Delsarte–Yudin bounds for 53 quaternionic lines on ℍP² with the Riesz repulsion 1/√r

N = 53 lines in quaternionic 3-space act as classical particles. Unit vectors x and y have the distance r = √(1 − |⟨x,y⟩|²). The energy E sums 1/√r over all 1378 pairs, and E₀ is its minimum.

Bounds are rounded outwards (lower ones down, upper ones up). Gaps come from the printed bounds.

With t = |⟨x,y⟩|², a pair has f(t) = 1/(1 − t)^(1/4). The zonal polynomials of ℍP² are P₁ = (3t − 1)/2, P₂ = (28t² − 21t + 3)/10, P₃ = (30t³ − 36t² + 12t − 1)/5, P₄ = (99t⁴ − 165t³ + 90t² − 18t + 1)/7, … By the addition theorem, each structure factor S_k = 1 + (2/53) Σ_pairs P_k(t) is a sum of squares. For h = Σ c_k P_k,
E = 1404.5 c₀ − 26.5 h(1) + Σ_pairs (f − h) + 26.5 Σ_(k≥1) c_k S_k,
so E₀ ≥ 1404.5 c₀ − 26.5 h(1) if h ≤ f and c₁, c₂, … ≥ 0.

Where should h touch f? The uniform moments are ⟨t^j⟩ = 1/3, 1/7, 1/14, 5/126, … If S₁ to S_m vanished, a particle's 52 partners would have Σ t^j = 53⟨t^j⟩ − 1 = 50/3, 46/7, 39/14, 139/126, … up to j = m. Rule m, the Gauss or Radau quadrature for these sums, puts w partners at each root t of a polynomial. As f's derivatives are nonnegative, its Hermite interpolant there is an h ≤ f. Each has c_k ≥ 0, and proves E₀ ≥ 26.5 Σ w f. The last column is the rule's own 1 + Σ w P_(m+1)(t), which no real configuration can make negative. All entries are calculated from the unrounded t and w.
m | polynomial | t (w) | f(t) | lower bound | S_(m+1)
1 | 78t − 25 | 0.321 (52) | 1.101 | 1517.7 | −3.4
2 | t(175t − 69) | 0 (9.73), 0.394 (42.27) | 1.000, 1.134 | 1527.57 | −1.2
3 | 532t² − 294t + 27 | 0.116 (18.82), 0.436 (33.18) | 1.031, 1.154 | 1529.154 | 1.5
At m = 4, the rule has a root outside (0, 1). Rule 3 has S₅ = 1.5, S₆ = 0.47, S₇ = 1.0, S₈ = 1.2, S₉ = 0.93, and nothing negative up to k = 16, so by duality those degrees add nothing.

For an explicit h of degree 3, round the nodes to 0.1, 0.1, 0.45, 0.45 (doubled where h is tangent). Calculated unrounded and shown to 7 decimals, f's divided differences are
order 0: 1.0266901, 1.0266901, 1.1612062, 1.1612062
order 1: 0.2851917, 0.3843316, 0.527821
order 2: 0.2832568, 0.4099697
order 3: 0.3620367
h = 1.0266901 + 0.2851917(t − 0.1) + 0.2832568(t − 0.1)² + 0.3620367(t − 0.1)²(t − 0.45)
= 0.9993743 + 0.264744t + 0.047933t² + 0.3620367t³
= 1.1203297 + 0.3211414 P₁ + 0.1722775 P₂ + 0.0603395 P₃.
Here f − h = (t − 0.1)²(t − 0.45)² f⁽⁴⁾(ξ)/24 ≥ 0, h(1) = 1.674088 and E₀ ≥ 1529.13.

The best of 666 numerical descents has, numerically, 53 inequivalent sites, with t from 0.003 to 0.548. Its verified energy gives 1529.154 ≤ E₀ ≤ 1529.370. Random positions average 1547.23, so the correlation energy (the amount that the upper bound saves) is 17.86. Relative to the correlation energy, the gap is 65% at degree 1, 10% at 2 and 1.2% at 3.

Of the remaining gap of 0.216, Σ (f − h) supplies 83.5% (all shares are uncertified, and from unrounded values). Here the trial's pairs are assigned to the relaxed optimum's nearest shell in t:
r | partners, relaxed | partners, trial | share of gap
0.751 | 33.2 | 32.94 | 48.6%
0.940 | 18.8 | 19.06 | 34.9%
The S_k supply 16.5%. Forbidding P_k at degree 3 adds the last column to the relative gap. A 0 means zero within the solvers' tolerance.
k | c_k | relaxed S_k | trial S_k | share of gap | loss
1 | 0.320 | 0 | 3.7×10⁻⁶ | under 0.1% | 627%
2 | 0.170 | 0 | 0.00056 | 1.2% | 64%
3 | 0.0599 | 0 | 0.021 | 15.3% | 8.8%

No slack term can exceed the gap, so a ground state has every r ≥ 0.32 (by interval bounds on the last f − h; the trial's least is 0.672) and S₁ ≤ 0.216/(26.5c₁) ≤ 0.026.